Low levels of a potential that changes its power, bounded by tangent power laws

In the continuum in three dimensions, H = −∇² + V(r) (ħ = 1, mass ½), with V(r) = 4r√(1 + r). A level (n,ℓ) has n radial nodes and angular momentum ℓ. Bound (0,0), (0,1), (1,0), (0,2), (1,1), (0,3), (2,0), (0,4) and (3,0), with errors relative to each level's kinetic energy.

Bounds are rounded outwards (lower ones down, upper ones up). Errors and gaps come from the printed numbers.

Here V′ = 2(2 + 3r)/√(1 + r) is positive, and V″ = (4 + 3r)/(1 + r)^(3/2). If V is a convex function of h(r), each tangent c + a h lies below V and bounds every level from below, by min–max. Concavity gives upper bounds. Any contact radius t is valid. The tables round the best t, and give the tangent's a and c, the level in the potential a h, and the bound that results. Errors are measured from the middle of the node count's intervals, in the last table.

For h = −1/r, rV″ + 2V′ = (8 + 24r + 15r²)/(1 + r)^(3/2) is positive, so V is convex in h. Then a = 2t²(2 + 3t)/√(1 + t) and c = 2t(4 + 5t)/√(1 + t). The Coulomb levels give E ≥ c − 0.25a²/N², with N = n + ℓ + 1. This is best where t³V′ = 2t³(2 + 3t)/√(1 + t) equals 2N².
level | N | t | a | c | level of a h | lower | error
(0,0) | 1 | 0.68 | 2.8825 | 7.765 | −2.077 | 5.68 | 61%
(0,1) | 2 | 1.04 | 7.75446 | 13.3979 | −3.7582 | 9.63 | 36%
(1,0) | 2 | 1.04 | 7.75446 | 13.3979 | −3.7582 | 9.63 | 82%
(0,2) | 3 | 1.32 | 13.636 | 18.372 | −5.165 | 13.20 | 25%
(1,1) | 3 | 1.32 | 13.636 | 18.372 | −5.165 | 13.20 | 62%
(0,3) | 4 | 1.56 | 20.32 | 23.010 | −6.452 | 16.55 | 19%
(2,0) | 3 | 1.32 | 13.636 | 18.372 | −5.165 | 13.20 | 88%
(0,4) | 5 | 1.78 | 27.896 | 27.543 | −7.782 | 19.76 | 16%
(3,0) | 4 | 1.56 | 20.32 | 23.01 | −6.45 | 16.5 | 92%

For h = r², rV″ − V′ = −(4 + 6r + 3r²)/(1 + r)^(3/2) is negative, so V is concave in h. Then a = (2 + 3t)/(t√(1 + t)) and c = t(2 + t)/√(1 + t). The oscillator gives E ≤ c + M√a, with M = 4n + 2ℓ + 3. This is best where t³V′ = 2t³(2 + 3t)/√(1 + t) equals 0.5M².
level | M | t | a | c | level of a h | upper | error
(0,0) | 3 | 0.87 | 3.8749 | 1.826 | 5.905 | 7.74 | 12%
(0,1) | 5 | 1.18 | 3.180 | 2.541 | 8.916 | 11.46 | 6.5%
(1,0) | 7 | 1.45 | 2.7978 | 3.196 | 11.709 | 14.91 | 12%
(0,2) | 7 | 1.45 | 2.7978 | 3.196 | 11.709 | 14.91 | 4.6%
(1,1) | 9 | 1.68 | 2.5597 | 3.777 | 14.399 | 18.18 | 9.3%
(0,3) | 9 | 1.68 | 2.5597 | 3.777 | 14.399 | 18.18 | 3.5%
(2,0) | 11 | 1.89 | 2.3872 | 4.325 | 16.996 | 21.33 | 11%
(0,4) | 11 | 1.89 | 2.3872 | 4.325 | 16.996 | 21.33 | 2.9%
(3,0) | 15 | 2.3 | 2.130 | 5.44 | 21.89 | 27.4 | 11%

For h = r, V″ = (4 + 3r)/(1 + r)^(3/2) is positive, so V is convex in h. Then a = 2(2 + 3t)/√(1 + t) and c = −2t²/√(1 + t). By scaling, E ≥ c + ε a^(2/3), where ε is a node-count bound for −∇² + r.
level | ε | t | a | c | level of a h | lower | error
(0,0) | 2.3381 | 0.83 | 6.6382 | −1.0185 | 8.2584 | 7.23 | 6.4%
(0,1) | 3.3612 | 1.15 | 7.4337 | −1.804 | 12.803 | 10.99 | 4.3%
(1,0) | 4.0879 | 1.37 | 7.9377 | −2.438 | 16.267 | 13.82 | 7.9%
(0,2) | 4.2481 | 1.41 | 8.0262 | −2.561 | 17.029 | 14.46 | 3.2%
(1,1) | 4.8844 | 1.6 | 8.4344 | −3.175 | 20.239 | 17.06 | 6.8%
(0,3) | 5.0509 | 1.65 | 8.5387 | −3.345 | 21.101 | 17.75 | 2.6%
(2,0) | 5.5205 | 1.78 | 8.8045 | −3.801 | 23.539 | 19.73 | 8.4%
(0,4) | 5.7944 | 1.86 | 8.9643 | −4.091 | 25.005 | 20.91 | 2.1%
(3,0) | 6.7867 | 2.1 | 9.42817 | −5.009 | 30.288 | 25.27 | 8.8%

For h = r^(3/2), rV″ − V′/2 = −(2 + r)/(1 + r)^(3/2) is negative, so V is concave in h. Then a = 4(2 + 3t)/(3√t √(1 + t)) and c = 4t/(3√(1 + t)). By scaling, E ≤ c + ε a^(4/7), where ε is a node-count bound for −∇² + r^(3/2).
level | ε | t | a | c | level of a h | upper | error
(0,0) | 2.7081 | 0.85 | 4.8379 | 0.8332 | 6.6665 | 7.500 | 3.1%
(0,1) | 4.2509 | 1.17 | 4.61071 | 1.0590 | 10.1807 | 11.240 | 1.5%
(1,0) | 5.5857 | 1.41 | 4.5062 | 1.211 | 13.203 | 14.42 | 2.8%
(0,2) | 5.7052 | 1.43 | 4.49902 | 1.2231 | 13.4735 | 14.697 | 0.89%
(1,1) | 6.9661 | 1.64 | 4.4343 | 1.346 | 16.316 | 17.67 | 2.0%
(0,3) | 7.1001 | 1.66 | 4.42893 | 1.3571 | 16.6180 | 17.976 | 0.61%
(2,0) | 8.2269 | 1.84 | 4.3862 | 1.456 | 19.149 | 20.61 | 2.3%
(0,4) | 8.4507 | 1.87 | 4.37987 | 1.4718 | 19.6536 | 21.126 | 0.45%
(3,0) | 10.732 | 2.2 | 4.3217 | 1.640 | 24.769 | 26.41 | 2.0%

A validated node count gives the true levels. They are shown with the gap between the best bounds above, the uncertified kinetic energy and mean radius, and the local power 1 + rV″/V′ there:
level | E between | envelope gap | ⟨T⟩ | ⟨r⟩ | power
(0,0) | 7.4114 and 7.4115 | 9.5% | 2.84 | 0.817 | 1.33
(0,1) | 11.1757 and 11.1758 | 5.7% | 4.35 | 1.14 | 1.36
(1,0) | 14.262 and 14.263 | 11% | 5.63 | 1.34 | 1.38
(0,2) | 14.6458 and 14.6459 | 4.1% | 5.77 | 1.40 | 1.39
(1,1) | 17.530 and 17.531 | 8.8% | 6.97 | 1.57 | 1.40
(0,3) | 17.9324 and 17.9325 | 3.2% | 7.11 | 1.64 | 1.40
(2,0) | 20.419 and 20.420 | 11% | 8.18 | 1.74 | 1.41
(0,4) | 21.0884 and 21.0885 | 2.6% | 8.42 | 1.85 | 1.41
(3,0) | 26.200 and 26.201 | 11% | 10.6 | 2.09 | 1.42

Of the eight steps between these levels in order of energy, the envelopes prove all. Convexity in −1/r itself (Baumgartner–Grosse–Martin) puts (1,0) above (0,1), (1,1) above (0,2) and (2,0) above (1,1), in fact by 3.1, 2.9 and 2.9. Concavity in r² puts (1,0) below (0,2) and (1,1) below (0,3), in fact by 0.38 and 0.40.